Raising a lower bound with T1 and T2 operators, a few at a time: two As–H σ bonds of arsine with its As–H2, As–H3 and As–H4 bonds stretched to 1.70 Å

Arsine (AsH₃, SMILES [AsH3]), with its As–H2, As–H3 and As–H4 bonds stretched from 1.50 to 1.70 Å. We keep 4 electrons in 4 localized RHF/def2-SVP orbitals, and freeze the other 32. Filled in the mean field: 1 = σ(As–H3), 2 = σ(As–H4). Empty: 3 = σ*(As–H3), 4 = σ*(As–H4).

Let a_p and b_p remove an up and a down electron from orbital p, and E_pq = a_p†a_q + b_p†b_q. Then H = Σ h_pq E_pq + ½ Σ (pq|rs) (E_pq E_rs − δ_qr E_ps) is defined by these rounded integrals, with h_pq = h_qp and (pq|rs) = (qp|rs) = (rs|pq). Any others are set to zero. That can drop small repulsion integrals, apart from their mean field, which we add to h. With that and the rounding, this H is only a model of the active space. Energies are in millihartree.
h11 = −1597, h22 = −1597, h33 = −1104, h44 = −1104, h12 = −82, h13 = 3, h14 = −46, h23 = −46, h24 = 3, h34 = −17
(11|11) = 527, (11|22) = 279, (11|33) = 461, (11|44) = 284, (22|22) = 527, (22|33) = 284, (22|44) = 461, (33|33) = 448, (33|44) = 290, (44|44) = 448
(12|12) = 9, (13|13) = 123, (14|14) = 11, (23|23) = 11, (24|24) = 123, (34|34) = 13
(11|12) = 11, (11|13) = −78, (11|14) = 9, (11|23) = 20, (11|24) = 41, (11|34) = 14, (22|12) = 11, (22|13) = 41, (22|14) = 20, (22|23) = 9, (22|24) = −78, (22|34) = 14, (33|12) = 5, (33|13) = −66, (33|14) = 4, (33|23) = 12, (33|24) = 45, (33|34) = 7, (44|12) = 5, (44|13) = 45, (44|14) = 12, (44|23) = 4, (44|24) = −66, (44|34) = 7
(12|13) = 3, (12|14) = 8, (12|23) = 8, (12|24) = 3, (12|34) = 8, (13|14) = 4, (13|23) = −4, (13|24) = 15, (13|34) = −4, (14|23) = 8, (14|24) = −4, (14|34) = 10, (23|24) = 4, (23|34) = 10, (24|34) = −4

E₀ is the lowest energy of this finite-basis H for N↑ = 2 up and N↓ = 2 down electrons. Write u_p = a_p†a_p and d_p = b_p†b_p for the occupations. ⟨H⟩ is linear in the moments, the expectation values of normal-ordered products, which make up the reduced density matrices (RDMs). As H is real, we can take the state to be real, so that a product and its adjoint have the same moment. We also average every state over exchanging up and down, so that ⟨d1⟩ = ⟨u1⟩ and so on. Minimizing ⟨H⟩ over all values of the moments that meet a chosen set of necessary conditions is a semidefinite program, and gives a lower bound (the variational 2-RDM method, or bootstrap).

The N-representability conditions that we impose are:
- Sum rules: ⟨(N↑ − 2)X⟩ = ⟨(N↓ − 2)X⟩ = 0, where X is 1, a_p†a_q or b_p†b_q.
- The square O†O has ⟨O†O⟩ ≥ 0 for every real combination O of the operators in a chosen basis, so that their moment matrix ⟨A†B⟩ is positive semidefinite. It has a block for each way of changing N↑ and N↓, up to exchanging them: a†a (with b†b and 1), a†b, aa, ba, a†a†, a†b†, a and a†. Complete blocks give the P (pair), Q (hole pair) and G (particle–hole) conditions.

For a cubic operator O, the three-body terms cancel in the anticommutator {O†, O} = O†O + OO†, which we take as its square. So ⟨{O†, O}⟩ ≥ 0 is one more condition on the same moments (Erdahl). Cubic operators in the basis get blocks of their own, with entries ⟨{A†, B}⟩. The blocks are a†aa (with b†ba) and b†aa, which if complete give the T2 condition, and aaa and baa, which give T1.

This H is small enough to diagonalize, so we do that first. To make a trial state, we take the main kets of the exact lowest state, and optimize and round their amplitudes. This trial state, which we don't normalize, gives an upper bound. In its kets, pq creates the singlet pair a_p†b_q† + a_q†b_p†, and pp creates a_p†b_p†.
ψ = 1000|11 22⟩ − 132|11 44⟩ − 132|22 33⟩ + 18|33 44⟩ + 15|12 34⟩ − 13|12 33⟩ − 13|12 44⟩ − 7|11 33⟩ − 7|22 44⟩ + 4|11 24⟩ + 4|13 22⟩ + 2|14 33⟩ + 2|23 44⟩
Its energy is U ≈ −4269.638, and its correlation energy, counted from its first ket, is 34. The orbitals hold 1.96, 1.96, 0.04 and 0.04 electrons. By the gap we mean U minus the lower bound, and by a gain or loss a rise or fall of the lower bound. We also use E₀ to judge our progress and decide when to stop.

We start with every linear and quadratic operator in the basis. The bound is then −4270.465.

At each step we look for single operators or small groups that would rule out the current minimizer, and shortlist them, mainly by cheap estimates that use ψ. We try each candidate by solving again, and keep the one that raises the bound most per operator. Those that we show or work through are picked afterwards: the winner, and a sample that favours large gains and violations. Choices are made before rounding, and ties or very near ties are broken arbitrarily. Gains, losses and computed bounds follow from the rounded gaps, so a very small gain or loss shows as zero. Moments, matrix entries, weights and other diagnostics are each rounded from unrounded values, so they can disagree in the last digits, or show as zero when small. Numbers are computed in floating point unless they are called proved. Proved bounds are rounded outwards, and the windows between them come from the printed numbers, as do percentages. By the minimizer we mean the optimal moments, taken near their analytic centre if they aren't unique.

The dual solution is a certificate: it writes ⟨H⟩ as the bound plus nonnegative terms, such as weighted squares. A term's slack is its value in ψ, so the slacks add up to the gap and show where the bound, or ψ, falls short. In a tight certificate, an operator's square can therefore have a large weight only if the operator nearly annihilates ψ. A certificate's split into squares isn't unique, so squares that we quote in different places can come from different splits. If a square averages to −v at the minimizer, forcing it up to zero should raise the bound by about kv²/2, where k is its stiffness. A new operator often gains more than that, since it allows other squares too. One extra solve gives the stiffness of every square: 1/k = gᵀ(∇²Φ)⁻¹g, where g is the gradient of that average with respect to the independent moments, and Φ = −μ Σ log det is the interior-point solver's barrier, summed over the blocks and scalar inequalities, at the central path's point with μ = gap/200.

Step 1. The gap is 0.827. We try 22 candidates, and show 9.
Slack in each block or other part of the certificate, leaving out any that rounds to zero: a†a 0.56, a†b 0.10, aa 0.01, ba 0.10, a†a† 0.01, a†b† 0.05.
Terms with most slack, taking at most one from each block: the square of u2 + d2 + 0.98 u4 − 2 + … with weight 208 has 0.29; the square of a1†b3 − a2†b4 + 0.33 a3†b3 − 0.33 a4†b4 + … with weight 135 has 0.07.
(a) The minimizer has ⟨a1†b4†b3a2⟩ = −0.0055 (−0.0038 in ψ; coefficient 32 in ⟨H⟩, counting every term with this moment) and ⟨a1†a4†a3a2⟩ = −0.0053 (−0.0038 in ψ; coefficient −28 in ⟨H⟩). For A = b3†a3a1, B = b4†a4a1 and C = b4†a3a2,
⟨{A†, A}⟩ = ⟨u3⟩ + ⟨u1u3⟩ − ⟨u1d3⟩ − ⟨u3d3⟩ = 0.0001
⟨{A†, B}⟩ = −⟨a3†b4†b3a4⟩ = −0.0001, ⟨{B†, B}⟩ = ⟨u4⟩ + ⟨u1u4⟩ − ⟨u1d4⟩ − ⟨u4d4⟩ = 0.0001
⟨{A†, C}⟩ = −⟨a1†b4†b3a2⟩ = 0.0055, ⟨{B†, C}⟩ = ⟨a1†a4†a3a2⟩ = −0.0053, ⟨{C†, C}⟩ = ⟨u4⟩ + ⟨u2u3⟩ − ⟨u2d4⟩ − ⟨u3d4⟩ = 0.033
So O = A − 0.9B − 0.3C has ⟨{O†, O}⟩ = −0.0028, against 0.00028 in ψ.
Adding b3†a3a1, b4†a4a1 and b4†a3a2 would give the enlarged matrix the lowest eigenvalue −0.0015, whose eigenvector's square has stiffness 420000, which suggests a gain of 0.47. They gain 0.539, though none of them helps alone.
(b) The minimizer has ⟨a3†b3†b4a4⟩ = 0.0056 (0.0021 in ψ; coefficient 26 in ⟨H⟩) and ⟨u3u4⟩ = 0.0016 (0.0003 in ψ). For A = a4†a3a1, B = b2†b1a1 and C = b3†b4a1,
⟨{A†, A}⟩ = ⟨u4⟩ + ⟨u1u3⟩ − ⟨u1u4⟩ − ⟨u3u4⟩ = 0.0003
⟨{A†, B}⟩ = ⟨a1†b4†b3a2⟩ = −0.0055, ⟨{B†, B}⟩ = ⟨u2⟩ − ⟨u1u2⟩ + ⟨u1d1⟩ − ⟨u1d2⟩ = 0.033
⟨{A†, C}⟩ = ⟨a3†b3†b4a4⟩ = 0.0056, ⟨{B†, C}⟩ = ⟨a1†a3†a4a2⟩ = 0.000, ⟨{C†, C}⟩ = ⟨u3⟩ − ⟨u1d3⟩ + ⟨u1d4⟩ − ⟨u3u4⟩ = 0.033
So O = A + 0.2B − 0.2C has ⟨{O†, O}⟩ = −0.0015, against 0.0012 in ψ.
Adding a4†a3a1, b2†b1a1 and b3†b4a1 would give eigenvalue −0.0015 and stiffness 420000, so we expect 0.47. They gain 0.398, though none of them helps alone.
Gains from other candidates: b3†a3a1 and b4†a3a2 → 0.267; b3†a4a1, b3†a3a2 and b4†a4a2 → 0.539; b3†a4a1 and b4†a4a2 → 0.267; b4a3a1, b3a4a1 and b3a3a2 → 0.539; b4a3a1 and b3a3a2 → 0.267; b3a4a1 and b3a3a2 → 0.262; b4a4a1, b4a3a2 and b3a4a2 → 0.539.
We keep b3†a3a1, b4†a4a1 and b4†a3a2.

Step 2. The gap is 0.288. We try 24 candidates, and show 8.
Slack by part: a†a 0.150, a†b 0.019, aa 0.002, ba 0.056, a†a† 0.002, a†b† 0.048, b†aa 0.011.
Terms with most slack: the square of u2 + d2 + u4 − 2 + … with weight 190 has 0.06; the square of b4a4 + 0.13 b2a2 − 0.09 b4a2 − 0.09 b2a4 + … with weight 491 has 0.028.
(a) The minimizer has ⟨a1†b1†b2a2⟩ = 0.0035 (0.0018 in ψ; coefficient 18 in ⟨H⟩) and ⟨u4⟩ = 0.01822 (0.01795 in ψ). For A = b2a4a2, B = b1a3a2 and C = b1a4a1,
⟨{A†, A}⟩ = 1 − 2⟨u2⟩ − ⟨u4⟩ + ⟨u2u4⟩ + ⟨u2d2⟩ + ⟨u2d4⟩ = 0.00017
⟨{A†, B}⟩ = ⟨a1†b3†b4a2⟩ = −0.00011, ⟨{B†, B}⟩ = 1 − ⟨u1⟩ − ⟨u2⟩ − ⟨u3⟩ + ⟨u1d2⟩ + ⟨u1d3⟩ + ⟨u2u3⟩ = 0.0006
⟨{A†, C}⟩ = ⟨a1†b1†b2a2⟩ = 0.0035, ⟨{B†, C}⟩ = ⟨a1†a4†a3a2⟩ = −0.0043, ⟨{C†, C}⟩ = 1 − 2⟨u1⟩ − ⟨u4⟩ + ⟨u1u4⟩ + ⟨u1d1⟩ + ⟨u1d4⟩ = 0.033
So O = A − 0.7B − 0.2C has ⟨{O†, O}⟩ = −0.00067, against 0.00032 in ψ.
Adding b1a4a1, b1a3a2 and b2a4a2 would give eigenvalue −0.00043 and stiffness 360000, so we expect 0.033. They gain 0.051, though none of them helps alone.
(b) For A = b1†a2a1,
⟨{A†, A}⟩ = ⟨u1⟩ + ⟨u1u2⟩ − ⟨u1d1⟩ − ⟨u1d2⟩ = −0.00007
So O = A has ⟨{O†, O}⟩ = −0.000070, against 0.000019 in ψ.
Adding b1†a2a1 would give eigenvalue −0.000073 and stiffness 2000000, so we expect 0.005. It gains 0.008.
(c) The minimizer has ⟨a3†b3†b4a4⟩ = 0.0039 (0.0021 in ψ; coefficient 26 in ⟨H⟩) and ⟨u3d4⟩ = 0.0013 (0.0008 in ψ). For A = b3†a4a2, B = b4†a4a1 and C = b4†a3a2,
⟨{A†, A}⟩ = ⟨u3⟩ + ⟨u2u4⟩ − ⟨u2d3⟩ − ⟨u3d4⟩ = 0.00029
⟨{A†, B}⟩ = −⟨a1†b3†b4a2⟩ = 0.00011, ⟨{B†, B}⟩ = ⟨u4⟩ + ⟨u1u4⟩ − ⟨u1d4⟩ − ⟨u4d4⟩ = 0.0006
⟨{A†, C}⟩ = −⟨a3†b3†b4a4⟩ = −0.0039, ⟨{B†, C}⟩ = ⟨a1†a4†a3a2⟩ = −0.0043, ⟨{C†, C}⟩ = ⟨u4⟩ + ⟨u2u3⟩ − ⟨u2d4⟩ − ⟨u3d4⟩ = 0.033
So O = A + 0.8B + 0.2C has ⟨{O†, O}⟩ = −0.00077, against 0.00032 in ψ.
Adding b3†a4a2 would give eigenvalue −0.00056 and stiffness 350000, so we expect 0.055. It gains 0.085.
Gains from other candidates: b1†a3a1 → 0.031; b1†a3a2 → 0.005; b2†a3a1 → 0.016; b2†a3a2 → 0.005; b1a4a1 and b2a4a2 → 0.019.
We keep b3†a4a2, which takes two electrons from σ(As–H4) and σ*(As–H4) and puts one into σ*(As–H3). Since b3†a4a2 takes an electron from the nearly empty σ*(As–H4), and its adjoint puts an electron into the nearly full σ(As–H4), both nearly annihilate ψ, and its square averages to only 0.0004 there. The new certificate has b3†a4a2 in the square of b3†a3a1 − 0.81 b4†a4a1 − 0.54 b3†a4a2 − 0.28 b4†a3a2, with weight 235.

Step 3. The gap is 0.203. We try 25 candidates.
As a check, we then solve for each operator not yet in block b†aa, with these gains: b1†a2a1 → 0.005; b1†a3a1 → 0.015; b1†a4a1 → 0.000; b1†a3a2 → 0.006; b1†a4a2 → 0.008; b1†a4a3 → 0.002; b2†a2a1 → 0.002; b2†a3a1 → 0.008; b2†a4a1 → 0.000; b2†a3a2 → 0.002; b2†a4a2 → 0.001; b2†a4a3 → 0.000; b3†a2a1 → 0.001; b3†a4a1 → 0.000; b3†a3a2 → 0.000; b3†a4a3 → 0.002; b4†a2a1 → 0.001; b4†a3a1 → 0.000; b4†a4a2 → 0.000; b4†a4a3 → 0.004.
And for each not yet in block baa: b1a2a1 → 0.000; b2a2a1 → 0.000; b3a2a1 → 0.000; b4a2a1 → 0.000; b1a3a1 → 0.000; b2a3a1 → 0.000; b3a3a1 → 0.000; b4a3a1 → 0.000; b1a4a1 → 0.000; b2a4a1 → 0.000; b3a4a1 → 0.000; b4a4a1 → 0.000; b1a3a2 → 0.000; b2a3a2 → 0.000; b3a3a2 → 0.000; b4a3a2 → 0.000; b1a4a2 → 0.000; b2a4a2 → 0.000; b3a4a2 → 0.000; b4a4a2 → 0.000; b1a4a3 → 0.002; b2a4a3 → 0.000; b3a4a3 → 0.000; b4a4a3 → 0.000.
The best of these is also the best of our candidates. We keep b1†a3a1, which takes two electrons from σ(As–H3) and σ*(As–H3) and puts one into σ(As–H3).

Step 4. The gap is 0.188. We try 24 candidates, and show 9.
Slack by part: a†a 0.086, a†b 0.008, aa 0.011, ba 0.013, a†a† 0.011, a†b† 0.037, b†aa 0.022.
Terms with most slack: the square of u2 + d2 + u4 − 2 + … with weight 152 has 0.051; the square of b3†a3a1 − 0.87 b4†a4a1 − 0.46 b3†a4a2 − 0.28 b4†a3a2 + … with weight 244 has 0.022.
(a) For A = b2†a3a1, B = b4†a4a1 and C = b4†a3a2,
⟨{A†, A}⟩ = ⟨u2⟩ + ⟨u1u3⟩ − ⟨u1d2⟩ − ⟨u2d3⟩ = 0.00007
⟨{A†, B}⟩ = −⟨a2†b4†b3a4⟩ = 0.00011, ⟨{B†, B}⟩ = ⟨u4⟩ + ⟨u1u4⟩ − ⟨u1d4⟩ − ⟨u4d4⟩ = 0.00058
⟨{A†, C}⟩ = −⟨a1†b4†b2a2⟩ = 0.0008, ⟨{B†, C}⟩ = ⟨a1†a4†a3a2⟩ = −0.0043, ⟨{C†, C}⟩ = ⟨u4⟩ + ⟨u2u3⟩ − ⟨u2d4⟩ − ⟨u3d4⟩ = 0.034
So O = A − B − 0.15C has ⟨{O†, O}⟩ = −0.00034, against 0.00014 in ψ.
Adding b2†a3a1 would give eigenvalue −0.00024 and stiffness 210000, so we expect 0.006. It gains 0.007.
(b) The minimizer has ⟨d4a1†a3⟩ = −0.00033 (−0.00008 in ψ; coefficient 180 in ⟨H⟩) and ⟨u3d4⟩ = 0.00105 (0.00075 in ψ). For A = b4†a4a3, B = b4†a4a1 and C = b4†a3a2,
⟨{A†, A}⟩ = ⟨u4⟩ + ⟨u3u4⟩ − ⟨u3d4⟩ − ⟨u4d4⟩ = −0.000007
⟨{A†, B}⟩ = ⟨u4a1†a3⟩ − ⟨d4a1†a3⟩ = 0.000067, ⟨{B†, B}⟩ = ⟨u4⟩ + ⟨u1u4⟩ − ⟨u1d4⟩ − ⟨u4d4⟩ = 0.00058
⟨{A†, C}⟩ = −⟨u3a2†a4⟩ + ⟨d4a2†a4⟩ = −0.00019, ⟨{B†, C}⟩ = ⟨a1†a4†a3a2⟩ = −0.00426, ⟨{C†, C}⟩ = ⟨u4⟩ + ⟨u2u3⟩ − ⟨u2d4⟩ − ⟨u3d4⟩ = 0.034
So O = A − 0.6B − 0.06C has ⟨{O†, O}⟩ = −0.000040, against 0.000016 in ψ.
Adding b4†a4a3 would give eigenvalue −0.000062 and stiffness 820000, so we expect 0.002. It gains 0.002.
Gains from other candidates: b1†a4a2 → 0.020; b1†a4a3 → 0.001; b2†a4a1 and b3†a2a1 → 0.022; b3†a2a1 → 0.007; b3†a4a3 → 0.002; b2a3a1, b4a3a1 and b3a3a2 → 0.007; b1a4a3 → 0.003.
We keep b1†a4a2, which takes two electrons from σ(As–H4) and σ*(As–H4) and puts one into σ(As–H3). Since b1†a4a2 puts an electron into the nearly full σ(As–H3), and its adjoint puts an electron into the nearly full σ(As–H4), both nearly annihilate ψ, and its square averages to only 0.0001 there. The new certificate has b1†a4a2 in the square of b3†a3a1 − 0.94 b4†a4a1 − 0.49 b3†a4a2 + 0.42 b1†a4a2 + …, with weight 233, and its cross terms with b1†a4a2 supply 97 of the coefficient 164 of ⟨d2a1†a3⟩ in ⟨H⟩.

Step 5. The gap is 0.168. We try 23 candidates, and show 8.
The minimizer has ⟨d2a2†a3⟩ = −0.0027 (0.0000 in ψ; coefficient 36 in ⟨H⟩). For A = b2a4a2, B = b4a3a2, C = b3a4a2 and D = b4a4a1,
⟨{A†, A}⟩ = 1 − 2⟨u2⟩ − ⟨u4⟩ + ⟨u2u4⟩ + ⟨u2d2⟩ + ⟨u2d4⟩ = 0.00004
⟨{A†, B}⟩ = ⟨a2†b4†b3a4⟩ = −0.00014, ⟨{B†, B}⟩ = 1 − ⟨u2⟩ − ⟨u3⟩ − ⟨u4⟩ + ⟨u2u3⟩ + ⟨u2d4⟩ + ⟨u3d4⟩ = 0.00062
⟨{A†, C}⟩ = −⟨a2†a3⟩ + ⟨d2a2†a3⟩ + ⟨d4a2†a3⟩ = −0.00013, ⟨{B†, C}⟩ = ⟨a3†b4†b3a4⟩ = 0.00052, ⟨{C†, C}⟩ = 1 − ⟨u2⟩ − ⟨u3⟩ − ⟨u4⟩ + ⟨u2u4⟩ + ⟨u2d3⟩ + ⟨u3d4⟩ = 0.00054
⟨{A†, D}⟩ = ⟨a1†b4†b2a2⟩ = −0.0008, ⟨{B†, D}⟩ = ⟨a1†a4†a3a2⟩ = −0.0045, ⟨{C†, D}⟩ = ⟨a1†b4†b3a2⟩ = −0.0041, ⟨{D†, D}⟩ = 1 − ⟨u1⟩ − 2⟨u4⟩ + ⟨u1u4⟩ + ⟨u1d4⟩ + ⟨u4d4⟩ = 0.034
So O = A + 0.7B + 0.7C + 0.2D has ⟨{O†, O}⟩ = −0.00063, against 0.00013 in ψ.
Adding b4a4a1, b4a3a2, b2a4a2 and b3a4a2 would give eigenvalue −0.00031 and stiffness 200000, so we expect 0.010. They gain 0.008.
Other candidates:
add | lowest eigenvector of the enlarged matrix | eigenvalue −v | eigenvector's square in ψ | k | kv²/2 | gain
b1†a3a2, b2†a4a1, b2†a3a2, b3†a2a1 | 0.7 b1†a3a1 − 0.6 b2†a3a2 + 0.2 b3†a3a1 − 0.2 b2†a4a1 + … | −0.00043 | 0.000013 | 56000 | 0.005 | 0.067
b1†a4a3 | 0.8 b3†a4a2 − 0.5 b1†a4a2 − 0.2 b1†a3a1 + 0.011 b1†a4a3 + … | −0.000067 | 0.00010 | 3700000 | 0.008 | 0.008
b2†a3a1 | 0.7 b2†a3a1 − 0.5 b4†a4a1 + 0.5 b3†a3a1 − 0.1 b4†a3a2 + … | −0.00032 | 0.000059 | 200000 | 0.010 | 0.010
b3†a2a1 | 0.6 b3†a3a1 + 0.6 b1†a4a2 + 0.4 b1†a3a1 + 0.007 b3†a2a1 + … | −0.000043 | 0.000041 | 11000000 | 0.010 | 0.014
b3†a4a3 | 0.7 b3†a4a3 + 0.5 b3†a3a1 − 0.5 b4†a4a1 − 0.1 b4†a3a2 + … | −0.00019 | 0.000020 | 140000 | 0.003 | 0.002
b4†a4a2 | 0.6 b1†a4a2 + 0.5 b3†a3a1 − 0.4 b4†a4a1 + 0.2 b4†a4a2 + … | −0.000015 | 0.000064 | 1800000 | <0.001 | 0.000
b1a4a1, b2a4a2 | b2a4a2 − 0.06 b1a4a1 | −0.00010 | 0.000008 | 1700000 | 0.009 | 0.007
We keep b1†a3a2, b2†a4a1, b2†a3a2 and b3†a2a1.

Step 6. The gap is 0.101. We try 23 candidates, and show 7.
Slack by part: a†a 0.056, a†b 0.006, ba 0.005, a†b† 0.023, b†aa 0.011.
Terms with most slack: the square of u2 + d2 + 0.98 u4 − 1.99 + … with weight 87 has 0.030; the square of a2†b2† + 0.62 a1†b3† + 0.62 a3†b1† − 0.54 a1†b1† + … with weight 60 has 0.011.
add | eigenvector | −v | in ψ | k | kv²/2 | gain
b1†b4a1, b1†b4a2, b2†b4a2 | 0.6 b1†b4a1 + 0.6 b1†b4a2 + 0.5 b2†b4a2 | −0.000078 | 0.000062 | 370000 | 0.001 | 0.002
b1†a2a1 | 0.8 b1†a2a1 − 0.4 b1†a4a2 − 0.3 b2†a3a2 + 0.1 b3†a3a1 + … | −0.00013 | 0.000012 | 410000 | 0.003 | 0.017
b1†a4a1 | 0.7 b4†a4a1 + 0.5 b1†a3a1 − 0.3 b1†a4a2 + 0.2 b1†a4a1 + … | −0.000013 | 0.000012 | 1300000 | <0.001 | 0.001
b1†a4a3 | 0.8 b1†a4a2 − 0.6 b3†a4a2 − 0.1 b1†a3a1 − 0.009 b1†a4a3 + … | −0.000044 | 0.000041 | 7300000 | 0.007 | 0.013
b2†a3a1 | 0.8 b2†a3a1 − 0.5 b4†a4a1 + 0.3 b2†a3a2 + 0.1 b1†a3a1 + … | −0.00022 | 0.000017 | 280000 | 0.007 | 0.030
b1a4a1, b2a4a2 | b2a4a2 − 0.06 b1a4a1 | −0.000084 | 0.0000075 | 2500000 | 0.009 | 0.009
b1a4a2, b1a4a3 | b1a4a3 + 0.2 b1a4a2 | −0.000062 | 0.000014 | 2200000 | 0.004 | 0.006
We keep b2†a3a1, which takes two electrons from σ(As–H3) and σ*(As–H3) and puts one into σ(As–H4).

Step 7. The gap is 0.071. We try 22 candidates, and show 6.
add | eigenvector | −v | in ψ | k | kv²/2 | gain
b1†a2a1 | 0.7 b1†a2a1 − 0.6 b1†a4a2 + 0.2 b1†a3a1 − 0.2 b4†a4a1 + … | −0.00018 | 0.000006 | 330000 | 0.005 | 0.010
b2†a4a3 | 0.9 b2†a3a2 + 0.5 b2†a3a1 − 0.1 b3†a4a2 − 0.009 b2†a4a3 + … | −0.000035 | 0.000014 | 10000000 | 0.006 | 0.009
b3†a4a3 | 0.7 b3†a4a3 + 0.6 b3†a3a1 + 0.2 b2†a3a1 + 0.2 b1†a4a2 + … | −0.00015 | 0.000010 | 230000 | 0.003 | 0.004
b4†a3a1 | 0.8 b2†a3a1 − 0.4 b2†a3a2 − 0.3 b4†a3a1 + 0.1 b1†a3a1 + … | −0.000043 | 0.000036 | 2500000 | 0.002 | 0.011
b3a2a1, b4a3a1 | b3a2a1 + 0.3 b4a3a1 | −0.000026 | 0.000020 | 3300000 | 0.001 | 0.002
b1a3a1, b2a3a2, b1a4a3 | 0.7 b1a3a1 + 0.7 b1a4a3 − 0.05 b2a3a2 | −0.00013 | 0.000013 | 340000 | 0.003 | 0.004
We keep b4†a3a1, which takes two electrons from σ(As–H3) and σ*(As–H3) and puts one into σ*(As–H4). The new certificate has b4†a3a1 in the square of b2†a3a1 − 0.97 b1†a4a2 − 0.19 b4†a3a1 + 0.08 b3†a4a2 + …, with weight 382, and its cross terms with b4†a3a1 supply 147 of the coefficient 164 of ⟨d1a2†a4⟩ in ⟨H⟩.

Step 8. The gap is 0.060. We try 22 candidates, and show 10.
Terms with most slack: the square of a2†a4 + b2†b4 − 0.59 u2 + 1.17 + … with weight 85 has 0.016; the square of b4a4 − 0.16 b4a2 − 0.16 b2a4 + 0.13 b2a2 + … with weight 233 has 0.005.
add | eigenvector | −v | in ψ | k | kv²/2 | gain
b1†a2a1 | 0.7 b1†a2a1 − 0.6 b1†a4a2 + 0.2 b3†a3a1 + 0.2 b1†a3a1 + … | −0.00017 | 0.000006 | 360000 | 0.005 | 0.007
b2†a2a1 | 0.7 b2†a2a1 + 0.6 b2†a3a1 + 0.3 b4†a4a1 − 0.2 b3†a3a1 + … | −0.000063 | 0.0000047 | 470000 | 0.001 | 0.002
b2†a2a1, b2†a4a2, b4†a2a1 | 0.7 b2†a4a2 − 0.5 b2†a2a1 + 0.4 b4†a4a1 + 0.2 b3†a3a1 + … | −0.00018 | 0.000011 | 360000 | 0.006 | 0.015
b2†a4a2, b4†a2a1 | 0.7 b2†a4a2 + 0.6 b4†a4a1 + 0.1 b3†a3a1 + 0.1 b2†a4a1 + … | −0.00014 | 0.000006 | 1100000 | 0.011 | 0.012
b2†a4a3 | 0.7 b2†a3a2 + 0.6 b4†a3a1 + 0.2 b1†a3a1 − 0.022 b2†a4a3 + … | −0.00011 | 0.000047 | 1300000 | 0.008 | 0.013
b3†a4a1 | 0.6 b2†a3a1 + 0.6 b1†a4a2 − 0.3 b2†a3a2 − 0.03 b3†a4a1 + … | −0.000014 | 0.000021 | 7700000 | 0.001 | 0.001
b4†a2a1 | 0.8 b4†a4a1 + 0.5 b1†a4a2 + 0.3 b2†a3a1 − 0.006 b4†a2a1 + … | −0.000013 | 0.0000078 | 5800000 | <0.001 | 0.001
b4†a4a2 | 0.7 b1†a4a2 − 0.4 b1†a3a1 + 0.3 b2†a3a1 − 0.3 b4†a4a2 + … | −0.000022 | 0.000019 | 2500000 | 0.001 | 0.001
b1a2a1, b3a2a1 | b3a2a1 − 0.004 b1a2a1 | −0.000010 | 0.0000041 | 9900000 | <0.001 | 0.000
b1a3a1, b2a3a2, b1a4a3 | 0.7 b1a3a1 + 0.7 b1a4a3 − 0.05 b2a3a2 | −0.00014 | 0.000013 | 380000 | 0.004 | 0.004
We keep b2†a4a3, which takes two electrons from σ*(As–H3) and σ*(As–H4) and puts one into σ(As–H4). To see why b4†a3a1 and b2†a4a3 go together, note that (b4†a3a1)†|12 44⟩ = −(b2†a4a3)†|11 22⟩. These kets have amplitudes −13 and 1000 in ψ, so they cancel in the adjoint of b4†a3a1 − 0.013 b2†a4a3. Its square averages to 0.00027 in ψ, against 0.00042 for b4†a3a1 alone.

With 13 operators added, the bound is −4269.685 and the gap is 0.047. We stop here, because little is left to gain in this way.

To judge what completing one block would gain, we can add up kv²/2 over the negative eigenvectors that it would have at the last minimizer:
block | lowest eigenvalue | Σ kv²/2 | gain
a†aa | −0.00030 | 0.12 | 0.045
b†aa | −0.00019 | 0.027 | 0.038
aaa | 0 | 0 | 0.000
baa | −0.00019 | 0.027 | 0.038
Completing every cubic block would leave a gap of 0.002.

To see which of the first 7 choices still matter, we take each out of the final basis in turn:
operators | gain when added | loss if removed now
b3†a3a1, b4†a4a1, b4†a3a2 | 0.539 | 0.060
b3†a4a2 | 0.085 | 0.005
b1†a3a1 | 0.015 | 0.053
b1†a4a2 | 0.020 | 0.024
b1†a3a2, b2†a4a1, b2†a3a2, b3†a2a1 | 0.067 | 0.109
b2†a3a1 | 0.030 | 0.036
b4†a3a1 | 0.011 | 0.015

The sum-of-squares certificate for the conditions that we chose, rounded to rational numbers and verified in exact arithmetic, proves E₀ ≥ −4269.685. These are some of its main squares:
weight | operator | slack
364 | b4a4 + 0.13 b2a2 + 0.05 b3a3 + … | 0.003
294 | a2†b2† + 0.14 a1†b1† + 0.13 a4†b4† + 0.08 a1†b2† + … | 0.002
287 | a1†a3 + 0.34 b1†b3 + 0.16 a2†a3 + 0.13 b3†b1 + … | 0.008
253 | b1†b3 + 0.19 b2†b3 + 0.13 a3†a1 + 0.11 b2†b4 + … | 0.007
358 | b2†a3a2 − 0.17 b1†a3a1 + 0.14 b2†a4a1 + 0.13 b1†a4a2 + … | 0.001
268 | b1†a3a1 + 0.82 b3†a3a1 + 0.28 b1†a4a2 − 0.16 b3†a4a2 + … | 0.002
Note that b1†b3|22 33⟩ = a3†a1|11 22⟩. These kets have amplitudes −132 and 1000 in ψ, so they cancel in b1†b3 + 0.13 a3†a1. Its square averages to 0.00041 in ψ, against 0.018 for b1†b3 alone.

With the trial state, we have proved −4269.685 ≤ E₀ ≤ −4269.638, a window of 0.047, or 0.14% of ψ's correlation energy. Our earlier diagonalization gave E₀ ≈ −4269.640, so the lower bound is off by 0.045 and the upper by 0.002.